Weighted cluster bounds for the extended Hubbard model on the cross-linked ladder at n = 1

Spin-½ electrons move on an infinite one-dimensional lattice with sites A and B in each cell. Each cell's bonds, with the far end's cell offset in brackets, are of three types:
  α (legs): A–A(1), B–B(1), with t = 1, V = 0.5
  β (rungs): A–B, with t = 1.5, V = 0.5
  γ (diagonals): A–B(1), B–A(1), with t = −0.5, V = 0.25
Each site has five bonds.

  H = Σ_bonds [−t T_ij + V q_i q_j] + Σ_sites (U/2) q_i²,

with T_ij = Σ_σ (c†_iσ c_jσ + h.c.) and q_i = n_i − 1. Here U = 3. There is n = 1 electron per site, and e is the ground-state energy per site. How well do clusters of 2 to 8 sites bound e from below?

Bounds are rounded outwards (lower ones down, upper ones up), and levels are rounded down unless marked “about”. Unless stated otherwise, gaps and percentages come from the printed numbers.

Single bonds. Sharing each site's terms equally among its bonds writes H as a sum of two-site operators h.
  α, 2 per cell: h = −T_12 + 0.5 q_1 q_2 + 0.3(q_1² + q_2²). With N = 0 to 4 electrons the lowest levels are 1.1, −0.7, 0.05 − 0.05√1601 ≥ −1.9507, −0.7 and 1.1.
  β, 1 per cell: h = −1.5 T_12 + 0.5 q_1 q_2 + 0.3(q_1² + q_2²). The levels are 1.1, −1.2, −2.9505, −1.2 and 1.1.
  γ, 2 per cell: h = 0.5 T_12 + 0.25 q_1 q_2 + 0.3(q_1² + q_2²). The levels are 0.85, −0.2, 0.175 − 0.025√1649 ≥ −0.8402, −0.2 and 0.85.
The minima add, so e ≥ [2 × (−1.9507) − 2.9505 + 2 × (−0.8402)]/2 ≥ −4.2662.

Upper bounds come from trial states. Uncorrelated sites, filled at random so as to minimize just the on-site terms, have energy 0. A Hartree–Fock state in a doubled cell (local spins up to 0.27, hardly any net spin) gives e ≤ −1.0586. Matrix-product states of bond dimension 16, 40 and 100 give e ≤ −1.0856, −1.1062 and −1.1115. A gap is the distance from a lower bound to −1.1115, relative to the energy 1.1115 gained over the uncorrelated sites.

Anderson's clusters. Averaging a ground state over the lattice's symmetries keeps its energy and gives equivalent terms equal means. All sites are equivalent. So if a cluster operator h has the same total coefficient, for each type of term, as one cell of H − μ Σ q_i, then 2e = ⟨h⟩, which is at least the lowest level λ of h over all sectors of particle number and Sᶻ. Each bound has its own best μ, and a cluster's means refer to a mixture of the lowest states of h with the right density. The table gives the lower bound on e when each total is shared equally, and when the shares are optimized. Sites are named by position, so B1 is site B of cell 1.
row | sites | shape | bonds | largest sector | equal weights | optimized | gap | seconds
(a) | A0 B0 A1 | triangle | 1α 1β 1γ | 9 | −2.2128 | −2.0387 | 83% | <0.1
(b) | A0 B0 A1 B1 | complete graph | 2α 2β 2γ | 36 | −1.5793 | −1.5793 | 42% | <0.1
(c) | A0 B0 A1 B1 A2 | five triangles | 3α 2β 3γ | 100 | −1.5249 | −1.3184 | 19% | 0.4
(d) | A0 B0 A1 B1 A2 B2 | eight triangles | 4α 3β 4γ | 400 | −1.3950 | −1.2989 | 17% | 0.3
(e) | A0 B0 A1 B1 A2 B2 A3 | nine triangles | 5α 3β 5γ | 1225 | −1.3654 | −1.2321 | 11% | 4
(f) | A0 B0 A1 B1 A2 B2 A3 B3 | twelve triangles | 6α 4β 6γ | 4900 | −1.2963 | −1.1986 | 7.8% | 5
Optimized, (e) with 7 sites beats every equal-weight row.

Number the sites as listed, from 1. Row (a) has bonds α 13, β 12, γ 23. Its optimized weights, at μ = −1.91, round to
  h = −2 T_13 − 1.5 T_12 + T_23 + 2.66 q_1² − 0.22 q_2² + 0.56 q_3² + q_1 q_3 + 0.5 q_1 q_2 + 0.5 q_2 q_3 + 1.93 q_1 + 0.69 q_2 + 1.2 q_3.
With 0, 1, 2, … electrons the lowest levels are about 1.18, −2.61, −4.074, −4.077, −4.083, 1.17, 8.82. The proved minimum gives e ≥ −4.0833/2 ≥ −2.0417. A separate certificate, not shown, has less rounded coefficients, and its own minimum over all particle numbers gives −2.0387.

Row (c) has bonds α 13 24 35, β 12 34, γ 14 23 45. Its optimized weights, at μ = −0.78, round to
  h = −1.1 T_13 − 0.64 T_24 − 0.26 T_35 − 0.64 T_12 − 0.86 T_34 + 0.45 T_14 + 0.5 T_23 + 0.05 T_45 + 0.27 q_1² + 0.4 q_2² + 2.01 q_3² + 0.25 q_4² + 0.07 q_5² − 0.01 q_1 q_3 − 0.1 q_2 q_4 + 1.11 q_3 q_5 − 0.07 q_1 q_2 + 0.57 q_3 q_4 − 0.48 q_1 q_4 + 0.91 q_2 q_3 + 0.07 q_4 q_5 + 0.42 q_1 + 0.36 q_2 + 0.43 q_3 + 0.42 q_4 − 0.07 q_5.
The levels are about 3.44, −1.12, −2.57, −2.633, −2.637, −2.637, −2.637, −2.634, −2.24, 0.97, 6.56. The proved minimum gives e ≥ −2.6370/2 = −1.3185. A separate certificate with less rounded coefficients gives −1.3184.

Row (d) has bonds α 13 24 35 46, β 12 34 56, γ 14 23 36 45. Its optimized weights, at μ = −0.21, round to
  h = −2(T_13 + T_24 + T_35 + T_46)/4 − 0.64(T_12 + T_56)/2 − 0.86 T_34 + (T_14 + T_23 + T_36 + T_45)/4 + 0.88(q_1² + q_2² + q_5² + q_6²)/4 + 2.12(q_3² + q_4²)/2 + (q_1 q_3 + q_2 q_4 + q_3 q_5 + q_4 q_6)/4 − 0.02(q_1 q_2 + q_5 q_6)/2 + 0.52 q_3 q_4 + 0.5(q_1 q_4 + q_2 q_3 + q_3 q_6 + q_4 q_5)/4 − 0.03(q_1 + q_2 + q_5 + q_6)/4 + 0.45(q_3 + q_4)/2.
The levels are about 4.58, 1.56, −0.44, −1.21, −1.83, −2.26, −2.598, −2.594, −2.36, −1.86, −1.29, 1.62, 5.42. The proved minimum gives e ≥ −2.5978/2 = −1.2989.

Row (f) has bonds α 13 24 35 46 57 68, β 12 34 56 78, γ 14 23 36 45 58 67. In its certificate, at μ = −0.69, h is the sum over rows of the coefficient times the average of the operators.
operators | equal share | mean at equal shares (uncertified) | optimized coefficient, rounded
T_ij on α bonds, total −2:
  T_13, T_24, T_57, T_68 | 2/3 | 0.84 | −1
  T_35, T_46 | 1/3 | 1.35 | −1
T_ij on β bonds, total −1.5:
  T_12, T_78 | 1/2 | 1.40 | −0.24
  T_34, T_56 | 1/2 | 0.51 | −1.26
T_ij on γ bonds, total 1:
  T_14, T_23, T_58, T_67 | 2/3 | −0.02 | 0.55
  T_36, T_45 | 1/3 | −0.01 | 0.45
q_i², total 3:
  q_1², q_2², q_7², q_8² | 1/2 | 0.35 | 0.26
  q_3², q_4², q_5², q_6² | 1/2 | 0.36 | 2.74
q_i q_j on α bonds, total 1:
  q_1 q_3, q_2 q_4, q_5 q_7, q_6 q_8 | 2/3 | −0.09 | 0.5
  q_3 q_5, q_4 q_6 | 1/3 | −0.17 | 0.5
q_i q_j on β bonds, total 0.5:
  q_1 q_2, q_7 q_8 | 1/2 | −0.19 | −0.03
  q_3 q_4, q_5 q_6 | 1/2 | −0.04 | 0.53
q_i q_j on γ bonds, total 0.5:
  q_1 q_4, q_2 q_3, q_5 q_8, q_6 q_7 | 2/3 | −0.02 | 0.23
  q_3 q_6, q_4 q_5 | 1/3 | −0.002 | 0.27
q_i, total 1.38:
  q_1, q_2, q_7, q_8 | 1/2 | 0.01 | 0.28
  q_3, q_4, q_5, q_6 | 1/2 | −0.01 | 1.1
The levels are about 3.62, 1.47, −0.31, −1.24, −1.91, −2.10, −2.31, −2.366, −2.397, −2.31, −2.20, −2.05, −1.79, −0.82, 0.40, 3.18, 6.38. The proved minimum gives e ≥ −2.3972/2 = −1.1986. Equal weights let ⟨T_12⟩ exceed ⟨T_34⟩ by 0.89, and the optimum brings both to about 0.97.

Reweighting (f) gains 0.0977, or 53% of its gap at equal weights. By the unrounded bounds of separate runs, reweighting only T_ij gives 56% of that gain, only q_i q_j gives 37%, only q_i gives under 1% and only q_i² gives under 1%. Reweighting all but T_ij gives 59%, all but q_i q_j gives 97%, all but q_i gives 96% and all but q_i² gives 60%.

The gap 0.0871 of (f) splits among the terms of H by the difference of their uncertified means:
term | coefficient per site | mean in the bound | in the best trial state | part of the gap
T_ij on α bonds | −1 | 0.91146 | 0.66140 | 0.2501
T_ij on β bonds | −0.75 | 0.97353 | 1.12527 | −0.1138
T_ij on γ bonds | 0.5 | −0.01467 | −0.00731 | 0.0037
q_i² | 1.5 | 0.35032 | 0.30803 | −0.0634
q_i q_j on α bonds | 0.5 | −0.09069 | −0.05552 | 0.0176
q_i q_j on β bonds | 0.25 | −0.10884 | −0.13335 | −0.0061
q_i q_j on γ bonds | 0.25 | −0.01025 | −0.01412 | −0.0010

Result: −1.1986 ≤ e ≤ −1.1115, a gap of 7.8%. The lower bound comes from row (f), as worked above. The best mean-field energy found, −1.0586, is too high by 0.0529 to 0.1400.